Is ClBS linear or bent?

Let ρ be the departure of the Cl–B–S angle of ClBS from 180°, in radians, and model the bend as motion in a whole plane with radius ρ. In cm⁻¹,

H = −2.55∇² + V, V = 10225ρ² + 998ρ⁴.

V was fitted to CCSD(T)/def2-TZVPP energies along a relaxed scan to ρ = 0.8 (rms error 1 cm⁻¹), and K = 2.55 comes from the mass-weighted length of that path's inner part; the rounded numbers define H. Its levels E(n, ℓ) have n radial nodes and angular momentum ℓ. Bound γ = 1 − 4[E(0,1) − E(0,0)]/[E(1,0) − E(0,0)], which is −1 for a harmonic linear molecule and +1 for a rigidly bent one. All claims are about this model, not about experiment.

Bounds, including derived ones, are rounded outwards (lower ones down, upper ones up). Slacks come from the printed numbers.

V is lowest at 180°, with harmonic quantum 2√(2.55·10225) = 322.9. Put t = ρ². The uncertainty relation in sector ℓ is ⟨−∇²⟩⟨t⟩ ≥ (ℓ + 1)², so a line under V(t) gives a bound. V exceeds its tangent at t = b by 998(t − b)². For ℓ = 0, b = 0.02 gives −0.399 + 2√(2.55·10264.92), so E(0,0) ≥ 323.17. For ℓ = 1, b = 0.03 gives −0.898 + 4√(2.55·10284.88), so E(0,1) ≥ 646.88. For ℓ = 2, b = 0.05 gives −2.495 + 6√(2.55·10324.8), so E(0,2) ≥ 971.06.

From above, the radial function ρ^p exp(−kt) has ⟨tʲ⟩ = (p + 1)…(p + j)/(2k)ʲ and kinetic energy 2Kk(1 + ℓ²/p), or 2Kk at ℓ = 0. For ℓ = 0, p = 0 and k = 31.8 give kinetic energy 162.18000 and ⟨V⟩ = 160.77044 + 0.49345, so E(0,0) ≤ 323.4439. For ℓ = 1, p = 1 and k = 31.8 give kinetic energy 324.36000 and ⟨V⟩ = 321.54088 + 1.48036, so E(0,1) ≤ 647.3813. For ℓ = 2, p = 2 and k = 31.9 give kinetic energy 488.07000 and ⟨V⟩ = 480.79937 + 2.94219, so E(0,2) ≤ 971.8116.

Barta's bound, the least local energy Hψ/ψ of a nodeless radial function, can follow the shape of V. The function exp(−41.31t)(1 + 0.16t)^60 has local energy

(323.442 + 103.49t + 5.14238t² + 135.515t³ + 25.5488t⁴)/(1 + 0.16t)²,

which dips to 323.44157 at t = 0.017. The table gives its minimum, checked by Sturm's theorem, and each bound's slack, which is its distance to the opposite bound in the last row of the final table, relative to the zero-point energy 323.4.

ℓ | Barta's function | bound | slack | slack of the tangent | slack from above
0 | exp(−41.31t)(1 + 0.16t)^60 | 323.4415 | 0.00060% | 0.085% | 0.00015%
1 | ρ exp(−33.4973t)(1 + 0.882t)^2 | 647.359 | 0.0067% | 0.15% | 0.00020%
2 | ρ² exp(−34.6356t)(1 + 0.543t)^5.3 | 971.784 | 0.0079% | 0.23% | 0.00066%

E(1,0) has a node, so Barta's bound does not reach it. Write V = −5.465048 + 10372.704ρ² + 998(ρ² − 0.074)², and replace the square of R = ρ² − 0.074 by RPR ≤ R², where P projects on N states of the oscillator in front, as Bazley and Fox do. That lowers every level and leaves a finite matrix. With Ritz values from above, in N + 1 states:

N | E(0,0) | E(0,1) | E(0,2) | E(1,0) | γ | time
1 | [323.19, 323.45] | [646.89, 647.39] | [971.07, 971.82] | [970.5, 972.4] | [−1.005, −0.992] | 9 ms
2 | [323.44342, 323.44344] | [647.38066, 647.38067] | [971.80946, 971.80948] | [971.32, 972.31] | [−1.0000, −0.9969] | 10 ms
3 | [323.44343, 323.44344] | [647.38066, 647.38067] | [971.80946, 971.80948] | [972.30215, 972.30216] | [−0.996967, −0.996966] | 10 ms

So in this model ClBS is close to the linear limit. E(1,0) − E(0,2), which is zero for an oscillator, lies in [0.49267, 0.49270]; first order in 998ρ⁴ gives 2·998·2.55/10225 = 0.498.

Gaps and ratios use the printed bounds unless stated. Intermediate decimals and uncertified values are each rounded from full precision. The verdict uses the row N = 3.